Anisotropic Rabi model: lowest level of a sector

A doublet (σz = ±1, σ₊ = σ₋† = |↑⟩⟨↓|) couples to an untruncated oscillator a. In units of a's quantum,
H = a†a + 0.25σz + 0.6(aσ₊ + a†σ₋) + 0.2(a†σ₊ + aσ₋).
Enclose the lowest energy E among the states that H connects to |0,↑⟩ (no quanta).

Bounds, which may include a small safety margin, are rounded outwards (lower ones down, upper ones up). Gaps, misses and percentage errors come from the printed numbers.

aσ₋ annihilates |0,↑⟩, and a†σ₋ and a†σ₊ alternately generate |0,↑⟩, |1,↓⟩, |2,↑⟩, |3,↓⟩, |4,↑⟩, …. In this chain d(n) = ⟨n|H|n⟩ and β(n) = ⟨n−1|H|n⟩², counting sites from 0.
|2j,↑⟩: d(2j) = 2j + 0.25, β(2j) = 0.04(2j).
|2j+1,↓⟩: d(2j+1) = (2j+1) − 0.25 = 2j + 0.75, β(2j+1) = 0.36(2j+1).
Thus d = 0.25, 0.75, 2.25, 2.75, 4.25, 4.75, 6.25, 6.75, … and β = 0, 0.36, 0.08, 1.08, 0.16, 1.8, 0.24, 2.52, ….

For any weight q > 0, a link can lower the energy by at most qψ(n)² + (β/q)ψ(n−1)², by a completed square. So H ≥ diag R, with R(n) = d(n) − q(n) − β(n+1)/q(n+1) and q(0) = 0. The weights q(2j) = 2j and q(2j+1) = 0.9(2j+1) give
R(2j) = 2j + 0.25 − 2j − 0.4 = −0.15,
R(2j+1) = 2j + 0.75 − 0.9(2j+1) − 0.04 = 0.2j − 0.19.
So R = −0.15, −0.19, −0.15, 0.01, −0.15, … and E ≥ R(1) = −0.19.

Now keep sites 0 to 3 exact. For the tail, q(2j) = 0.8(2j) and q(2j+1) = 0.8(2j+1) give
R(2j) = 2j + 0.25 − 0.8(2j) − 0.45 = 0.4j − 0.2,
R(2j+1) = 2j + 0.75 − 0.8(2j+1) − 0.05 = 0.4j − 0.1.
Beyond site 3, R(n) ≥ R(4) = 0.6 ≥ x = −0.164, so there the pivots of H − x, eliminated inwards by p(n) = d(n) − x − β(n+1)/p(n+1), are at least q(n). From q(4) = 3.2, rounding down:
p(3): 2.914 − 0.16/3.2 → 2.864
p(2): 2.414 − 1.08/2.864 → 2.036
p(1): 0.914 − 0.08/2.036 → 0.874
p(0): 0.414 − 0.36/0.874 → 0.002
All are positive, so E ≥ −0.164. The state ψ = (20, −14, 2, −1) has Σψ² = 601 and Σdψ² = 100 + 147 + 9 + 2.75 = 258.75, and the links subtract 2(280√0.36 + 28√0.08 + 2√1.08) ≥ 355.99, so ⟨H⟩ ≤ (258.75 − 355.99)/601 ≤ −0.161.

The coupling lowers the level by S = d(0) − E ≈ 0.412. Each row is a separate certificate, whose pivots keep more digits than the worked ones.
last site kept | lower (pivots) | upper (chain cut there) | gap/S | time
1 | −0.166 | −0.149 | 0.041 | 2 ms
2 | −0.1629 | −0.1603 | 0.0063 | 3 ms
3 | −0.162352 | −0.162312 | 9.7e-5 | 4 ms
4 | −0.1623442 | −0.1623408 | 8.3e-6 | 4 ms
5 | −0.162343516 | −0.162343485 | 7.5e-8 | 3 ms

The bound −0.19 misses by 6.7% of S, of which 99.02% is ⟨R⟩ − R(1) and 0.98% the dropped squares. Uncertified, ⟨a†a⟩ ≈ 0.333 and ⟨σz⟩ ≈ 0.361.

Second-order perturbation theory about site 0 gives 0.25 − 0.36/0.5 ≈ −0.470, which is too low by 75% of S. Fourth order adds (0.36/0.5²)(0.36/0.5 − 0.08/2) ≈ 0.979, and the sum, 0.509, is too high by 163% of S. Without the even links (rotating-wave approximation) the lowest level is in the pair |0,↑⟩, |1,↓⟩, at 0.5 − √(0.25² + 0.36) ≈ −0.1500, which is too high by 3.0% of S.

With the couplings scaled by λ, new round weights, and the miss and S taken from each row's upper bound:
λ | bound from the least R | E | its miss/S
0.25 | 0.20500 | [0.20827, 0.20828] | 7.9%
0.5 | 0.10600 | [0.10770, 0.10771] | 1.2%
1.5 | −0.5600 | [−0.4691, −0.4690] | 13%
2 | −1.190 | [−0.801, −0.800] | 37%
3 | −2.99 | [−1.58, −1.57] | 78%